Ising model on the fcc lattice: how to share the energy among clusters

The infinite fcc lattice consists of the integer points (x, y, z) with x + y + z even, with metric R² = x² + y² + z². Each site has a spin σ = ±1, and H = Σ J σᵢσⱼ, counting each pair once, with couplings labelled by symmetry class.

class | R² | example | pairs per site
1 | 2 | (0,0,0) to (1,1,0) | 6
2 | 4 | (0,0,0) to (2,0,0) | 3
3 | 6 | (0,0,0) to (2,1,1) | 12
4 | 8 | (0,0,0) to (2,2,0) | 6

Bound the ground-state energy per site, E₀, for (J₁, J₂, J₃, J₄) = (10, 4, −2, −3), (20, −11, −2, 6) and (3, 2, 1, 2).

With spatial averages C = ⟨σᵢσⱼ⟩, the energy per site is E = 6J₁C₁ + 3J₂C₂ + 12J₃C₃ + 6J₄C₄. If a cluster's energy ε averages to E over its symmetry images, then E₀ ≥ min ε. Equal shares divide each coefficient by the number of such terms in the cluster. Optimized shares, from a linear program, move weight between terms that are congruent under the lattice's symmetries. Consistent marginals also allow differences of congruent products that are not in H, which average to zero too. Every bound is checked exactly on all states. The clusters need not be nested, and a site's letter also stands for its value.

sites | cluster | terms in C₁, C₂, C₃, C₄ | states up to symmetry
7 | a (1,1,−2), b (0,0,0), c (2,0,0), d (1,1,0), e (0,2,0), f (2,2,0), g (1,1,2) | 4, 6, 8, 2 | 36
8 | a (0,1,−1), b (2,1,−1), c (0,0,0), d (2,0,0), e (0,2,0), f (2,2,0), g (0,1,1), k (2,1,1) | 8, 8, 8, 4 | 34
10 | a (0,0,0), b (1,1,0), c (2,2,0), d (1,0,1), e (0,1,1), f (2,1,1), g (1,2,1), k (2,0,2), l (1,1,2), m (0,2,2) | 24, 3, 12, 6 | 90
13 | a (1,0,−1), b (0,1,−1), c (2,1,−1), d (1,2,−1), e (0,0,0), f (2,0,0), g (1,1,0), k (0,2,0), l (2,2,0), m (1,0,1), o (0,1,1), p (2,1,1), r (1,2,1) | 36, 12, 24, 6 | 288
14 | a (0,0,0), b (2,0,0), c (1,1,0), d (0,2,0), e (2,2,0), f (1,0,1), g (0,1,1), k (2,1,1), l (1,2,1), m (0,0,2), o (2,0,2), p (1,1,2), r (0,2,2), s (2,2,2) | 36, 15, 24, 12 | 554

The 8-site cluster can be checked by hand. The table below lists its states up to symmetry and a flip of all spins, with their sums of the terms in C₁, C₂, C₃, C₄, and their energies.
For (10, 4, −2, −3), equal shares for (C₁, C₂, C₃, C₄) are (15/2, 3/2, −3, −9/2), which gives ε₁ ≥ −66. Adding −3(ab + cd + ef + gk) + 3(ag + bk + ce + df), which averages to 0, gives ε₁′ ≥ −42.
For (20, −11, −2, 6), equal shares are (15, −33/8, −3, 9), which gives ε₂ ≥ −180. Adding −9(ab + cd + ef + gk) + 9(ag + bk + ce + df), which averages to 0, gives ε₂′ ≥ −108.
For (3, 2, 1, 2), equal shares are (9/4, 3/4, 3/2, 3), which gives ε₃ ≥ −18. Adding −(3/8)(ab + cd + ef + gk) + (3/8)(ag + bk + ce + df), which averages to 0, gives ε₃′ ≥ −15.

abcdefgk | sums of its terms | 2ε₁ | ε₁′ | 8ε₂ | 2ε₂′ | 4ε₃ | 2ε₃′
++++++++ | 8, 8, 8, 4 | 60 | 30 | 792 | 198 | 192 | 96
+++++++− | 4, 4, 4, 2 | 30 | 15 | 396 | 99 | 96 | 48
++++++−− | 0, 4, 0, 0 | 12 | −6 | −132 | −105 | 12 | 3
+++++−+− | 4, 0, 0, 0 | 60 | 30 | 480 | 120 | 36 | 18
+++++−−+ | 0, 0, 4, 0 | −24 | −12 | −96 | −24 | 24 | 12
+++++−−− | 0, 0, 0, −2 | 18 | −3 | −144 | −108 | −24 | −15
++++−−−− | 0, 0, 0, −4 | 36 | −6 | −288 | −216 | −48 | −30
+++−+−++ | 0, 4, 0, 0 | 12 | 18 | −132 | 39 | 12 | 9
+++−+−+− | 4, 0, −4, −2 | 102 | 63 | 432 | 180 | −12 | −3
+++−+−−+ | −4, 0, 4, −2 | −66 | −21 | −720 | −108 | −36 | −15
+++−+−−− | 0, 0, 0, −4 | 36 | 18 | −288 | −72 | −48 | −24
+++−−+++ | 0, 0, 0, 4 | −36 | −18 | 288 | 72 | 48 | 24
+++−−++− | 0, −4, 0, 2 | −30 | −15 | 276 | 69 | 12 | 6
+++−−+−− | 0, −4, 0, 0 | −12 | −18 | 132 | −39 | −12 | −9
+++−−−++ | −4, 4, −4, 2 | −42 | −21 | −372 | −93 | −24 | −12
+++−−−+− | 0, 0, −4, 0 | 24 | 12 | 96 | 24 | −24 | −12
+++−−−−+ | −4, 0, 0, 0 | −60 | −30 | −480 | −120 | −36 | −18
++−−−−++ | −8, 8, −8, 4 | −84 | −42 | −744 | −186 | −48 | −24
+−+−+−+− | 8, 0, −8, −4 | 204 | 126 | 864 | 360 | −24 | −6
+−+−+−−+ | 0, −4, 0, 0 | −12 | 6 | 132 | 105 | −12 | −3
+−+−−+−+ | 0, −8, 0, 4 | −60 | −30 | 552 | 138 | 24 | 12
+−−+−++− | −8, 0, 8, −4 | −132 | −42 | −1440 | −216 | −72 | −30

For (10, 4, −2, −3), take σ = −1 only where x + y − z ≡ 0 mod 4 (2-site cell, L1₁ order). Its moments (C₁, C₂, C₃, C₄) are (0, −1, 0, 1), so E₀ ≤ −30. The table gives a lowest state of each cluster under equal shares, and its lower bounds. Gaps, in brackets, are relative to the ordering energy (a uniformly random configuration’s energy minus this one’s), 30. Consistent marginals gain nothing over optimized shares on these clusters. An entry “same” repeats the bound to its left.

sites | lowest state | equal | optimized
7 | +++−+++ | −98 (227%) | −60 (100%)
8 | +−−+−++− | −66 (120%) | −42 (40%)
10 | ++−−−+++−+ | −39 (30%) | −30
13 | ++−−+−+−+−−++ | −30 | same
14 | ++−+−−−+++−+−− | −172/5 (15%) | −30

So E₀ = −30. On 7 sites equal shares pick +++−+++, which, averaged over the cluster's symmetries, gives ⟨ad⟩ = −1 but ⟨bc⟩ = 1, although these are congruent.

For (20, −11, −2, 6), take σ = −1 only where 2x + z ≡ 0, 1 mod 4 (4-site cell, chalcopyrite-like order). Its moments are (−1/3, 1/3, 1/3, −1/3), so E₀ ≤ −71. Gaps, in brackets, are relative to the ordering energy, 71. Consistent marginals gain nothing over optimized shares on these clusters.

sites | lowest state | equal | optimized
7 | +++−+++ | −119 (68%) | −93 (31%)
8 | +−−+−++− | −180 (154%) | −108 (52%)
10 | ++−−−+−−++ | −71 | same
13 | +++−−−−+++++− | −71 | same
14 | +++−−−−−++++−− | −71 | same

So E₀ = −71.

For (3, 2, 1, 2), take σ = −1 only where x − z ≡ 0, 1 mod 4 (4-site cell). Its moments are (0, −1/3, 0, −1/3), so E₀ ≤ −6. Gaps, in brackets, are relative to the ordering energy, 6.

sites | lowest state | equal | optimized | marginals
7 | +++−−−+ | −14 (133%) | −27/2 (125%) | same
8 | +−−+−++− | −18 (200%) | −15 (150%) | same
10 | +++++−−−−− | −11 (83%) | −10 (67%) | same
13 | +++++++−−−−−− | −12 (100%) | same | same
14 | +++−−+−−+−−−++ | −36/5 (20%) | −156/23 (13%) | −996/149 (11%)

So −996/149 ≤ E₀ ≤ −6. On 14 sites optimized shares still allow +++−−++−−−−−++ (12/23), +++−−+−−+−−−++ (9/23) and ++−+−−−−−−+−++ (2/23), which give ⟨acfl⟩ = −1/23 but ⟨abcg⟩ = 0.

The linear programs for the two largest clusters took 0.1 s on 13 sites and 0.2 s on 14 sites.